Bounds on the pair-binding energy of a cube in the attractive Hubbard model

The eight sites have one orbital each, and the 12 bonds are 1–2–3–4, 5–6–7–8, 1–4, 1–5, 2–6, 3–7, 4–8 and 5–8. The Hamiltonian is H = −t Σ hᵢⱼ + U Σ nᵢ↑nᵢ↓, where hᵢⱼ = Σσ (c†ᵢσ cⱼσ + h.c.) hops along a bond. Here t = 1 and U = −2, so energies are in units of t.

E(N) is the lowest energy of this finite lattice model with N electrons and any spin. We bound Δ = E(8) + E(6) − 2E(7).

Bounds are rounded outwards (lower ones down, upper ones up, after a tiny safety margin that can shift even round values). Differences and percentages come from the printed numbers.

The one-electron levels are ±3 and ±1 (three times), so seven free electrons leave an open shell, with five in the three orbitals at −1.

energy | N = 6 | N = 7 | N = 8 | second difference
free electrons | −10.000 | −11.000 | −12.000 | 0.000
least interaction energy | −6 | −6 | −8 | −2
best determinant found (upper bounds) | −12.626 | −14.043 | −15.999 | −0.539
Lanczos vector (upper bounds) | −13.206 | −14.433 | −16.478 | −0.818

The Lanczos vectors have spins 0, 1/2 and 0. To prove Δ < 0, a lower bound on E(7) must exceed the mean of its neighbours' upper bounds, −14.842. For each N we minimize ⟨H⟩ over moments for which ⟨A†B⟩ is a positive semidefinite matrix and ⟨A†(Σnᵢ − N)⟩ = 0, averaging over the 48 permutations of the sites that preserve H, and verify the dual solution in interval arithmetic. For N = 7 every multiplet has a member with total Sᶻ = ½, so that is fixed too. Rung 0 draws A and B from 1, cᵢσ, nᵢ, nᵢ↑nᵢ↓, cᵢ↑cᵢ↓ and the spins Sᵢ, and each later rung adds a family, all together with adjoints, spin-rotated images and i ↔ j.

rung | added | most moments | seconds | E(6) ≥ | E(7) ≥ | E(8) ≥ | Δ ≥ | Δ ≤
0 | – | 33 | 0.2 | −16.001 | −17.001 | −20.001 | −7.136 | 4.318
1 | nᵢ↓cᵢ↑ on the 8 sites | 45 | 0.2 | −13.861 | −15.123 | −16.791 | −1.786 | 0.562
2 | c†ⱼ↓cᵢ↑cᵢ↓ on the 12 bonds | 80 | 0.3 | −13.840 | −15.076 | −16.762 | −1.736 | 0.468
3 | nᵢcⱼ↑ on the 12 bonds | 130 | 0.5 | −13.442 | −14.792 | −16.615 | −1.191 | −0.100
4 | c†c and cc on all 28 pairs (the D, Q and G conditions) | 211 | 1.1 | −13.293 | −14.602 | −16.592 | −1.019 | −0.480
5 | c†ₖ↓cᵢ↑cᵢ↓ on the 12 pairs i, k two bonds apart | 263 | 1.4 | −13.280 | −14.569 | −16.539 | −0.953 | −0.546
6 | nᵢcₖ↑ on the 12 pairs i, k two bonds apart | 310 | 1.9 | −13.266 | −14.535 | −16.523 | −0.923 | −0.614
7 | Sᶻᵢcⱼ↑ + S⁻ᵢcⱼ↓ on the 12 bonds | 397 | 2.9 | −13.255 | −14.522 | −16.513 | −0.902 | −0.640

Rung 3 is the first to prove Δ < 0, so no chemical potential makes N = 7 the ground state. Moving one electron between two separate copies that hold 7 each lowers their total energy by 0.640 to 0.902. Rung 5 shows that the determinants' −0.539 is too high. The last brackets on the three energies are 0.049, 0.089 and 0.035 wide, which makes that on Δ 0.262 wide, or 32% of the trial states' |Δ|.

Rung 7 gives these bounds when it is told less about the sector. With only the mean number fixed, it admits an equal mixture of 6 and 8 electrons, so no list of operators could prove Δ < 0.

rung 7 with | E(6) ≥ | E(7) ≥ | E(8) ≥ | Δ ≥ | Δ ≤
no condition on Sᶻ | −13.255 | −14.884 | −16.513 | −0.902 | 0.084
only ⟨Σnᵢ⟩ = N | −13.260 | −14.912 | −16.517 | −0.911 | 0.140

These are some of the last rung's uncertified moments, with the symmetry-averaged trial states' in brackets.

moment | N = 6 | N = 7 | N = 8
⟨n₁⟩ | 0.750 (0.750) | 0.875 (0.875) | 1.000 (1.000)
Σ⟨nᵢ↑nᵢ↓⟩ | 1.864 (1.822) | 2.034 (1.931) | 2.527 (2.483)

Around other electron numbers, rung 7 gives:

N | E(N) ≥ | E(N) ≤ | Δ ≥ | trial Δ | Δ ≤
3 | −7.663 | −7.662 | – | – | –
4 | −9.858 | −9.844 | 0.854 | 0.928 | 0.956
5 | −11.171 | −11.098 | −0.917 | −0.854 | −0.708
6 | −13.255 | −13.206 | 0.719 | 0.881 | 0.979
7 | −14.522 | −14.433 | −0.902 | −0.818 | −0.640
8 | −16.513 | −16.478 | 1.912 | 2.090 | 2.160
9 | −16.522 | −16.433 | −0.902 | −0.818 | −0.640
10 | −17.255 | −17.206 | 0.719 | 0.881 | 0.979
11 | −17.171 | −17.098 | – | – | –